Random pinning in a harmonic kagome lattice: the zero-point energy

Atoms of mass 1 on the infinite kagome lattice (corner-sharing triangles) have one displacement x each. A site has 4 neighbours. A bond costs ½K(x_i − x_j)², with K = 1, and each site has a tether 2x². Independently, with probability 1/4, each tether is removed.
Bound the quantum ground-state energy per atom, e, with ħ = 1.

Bounds and ranges, including those in percent, are rounded outwards (lower ends down, upper ends up). Gaps and other percentages come from the printed bounds.

Let ξ = 1 or 0 be the factor on a tether's stiffness, so that ξ_k = ⟨ξᵏ⟩ = 3/4 for every k ≥ 1. With D the force-constant matrix in mass-weighted coordinates, e = ½ tr √D per atom. This is 1.401983 to 1.401984 if every ξ = 1, and 0.953462 to 0.953485 if every ξ = 0. It is jointly concave in the ξ's and, as a trace norm, jointly convex in their square roots. By Jensen's inequality, the uniform crystal with ξ = 3/4 gives e ≤ 1.3076, and that with ξ = 9/16 = ⟨√ξ⟩² gives e ≥ 1.2314. Raising one ξ lowers D^(−1/2), and with it the slope of e in any other, so e is also concave in the probability. Two pure domains thus give e ≥ 3/4 × 1.401983 + 1/4 × 0.953462 ≥ 1.2898.

At most μ₀ = 1 mode per atom can have ω > 0. The moments μ_k = tr Dᵏ per atom are sums over closed walks on the atoms. Staying has the weight (4 + 4ξ)/m, and stepping along a bond −K/m. Using one tether j times brings a factor ξ_j:
μ₁ = 4 + 4ξ₁ = 7
μ₂ = 20 + 32ξ₁ + 16ξ₂ = 56
μ₃ = 108 + 240ξ₁ + 192ξ₂ + 64ξ₃ = 480
μ₄ = 604 + 1728ξ₁ + 1792ξ₂ + 128ξ₁² + 1024ξ₃ + 256ξ₄ = 4276

Now 2e sums ω over the modes, and μ_k sums ω²ᵏ. By Hölder's inequality, e ≤ ½√(μ₀μ₁) ≤ 1.3229 and e ≥ ½√(μ₁³/μ₂) ≥ 1.2374. Polynomials that are nonnegative for ω ≥ 0 and have no odd power beyond ω, summed over the modes, do better:
(ω − 2)²(ω − 3)²(ω² + 10ω + 31) = ω⁶ − 32ω⁴ + 583ω² − 1500ω + 1116 ≥ 0, so 3000e ≤ 1116μ₀ + 583μ₁ − 32μ₂ + μ₃, or e ≤ 1.2950.
ω(ω − 2)²(ω − 3)²(31ω³ + 310ω² + 1111ω + 1500) = 31ω⁸ − 842ω⁶ + 8623ω⁴ − 50004ω² + 54000ω ≥ 0, so 108000e ≥ 50004μ₁ − 8623μ₂ + 842μ₃ − 31μ₄, or e ≥ 1.2846.

Such polynomials with n double roots need the moments up to μ_2n, and the best roots are Gauss nodes. The moments are exact, from an expansion in the fluctuations of ξ with the listed number of terms.
n | μ_2n/μ_(2n−1) | terms | e ≥ | e ≤ | gap/upper bound | seconds from n − 1 to n
2 | 8.91 | 22 | 1.2852 | 1.2949 | 0.75% | 0.001
3 | 9.27 | 72 | 1.29180 | 1.29334 | 0.12% | 0.002
4 | 9.46 | 218 | 1.29286 | 1.29318 | 0.025% | 0.002
5 | 9.58 | 640 | 1.293077 | 1.293150 | 0.0056% | 0.003
6 | 9.66 | 1848 | 1.293129 | 1.293146 | 0.0013% | 0.006
7 | 9.71 | 5244 | 1.293140 | 1.293145 | 0.00039% | 0.02
In all, 1.293140 ≤ e ≤ 1.293145.

The random mixture lies 0.254% to 0.256% above two pure domains. At other probabilities, with n = 12:
probability | μ₁ | μ₂ | e ≥ | e ≤ | excess over domains
0.1 | 7.6 | 63.2 | 1.358621 | 1.358622 | 0.109% to 0.110%
0.5 | 6 | 44 | 1.182652 | 1.182654 | 0.417% to 0.419%
0.75 | 5 | 32 | 1.069939 | 1.069947 | 0.406% to 0.409%
0.9 | 4.4 | 24.8 | 1.000712 | 1.000769 | 0.238% to 0.246%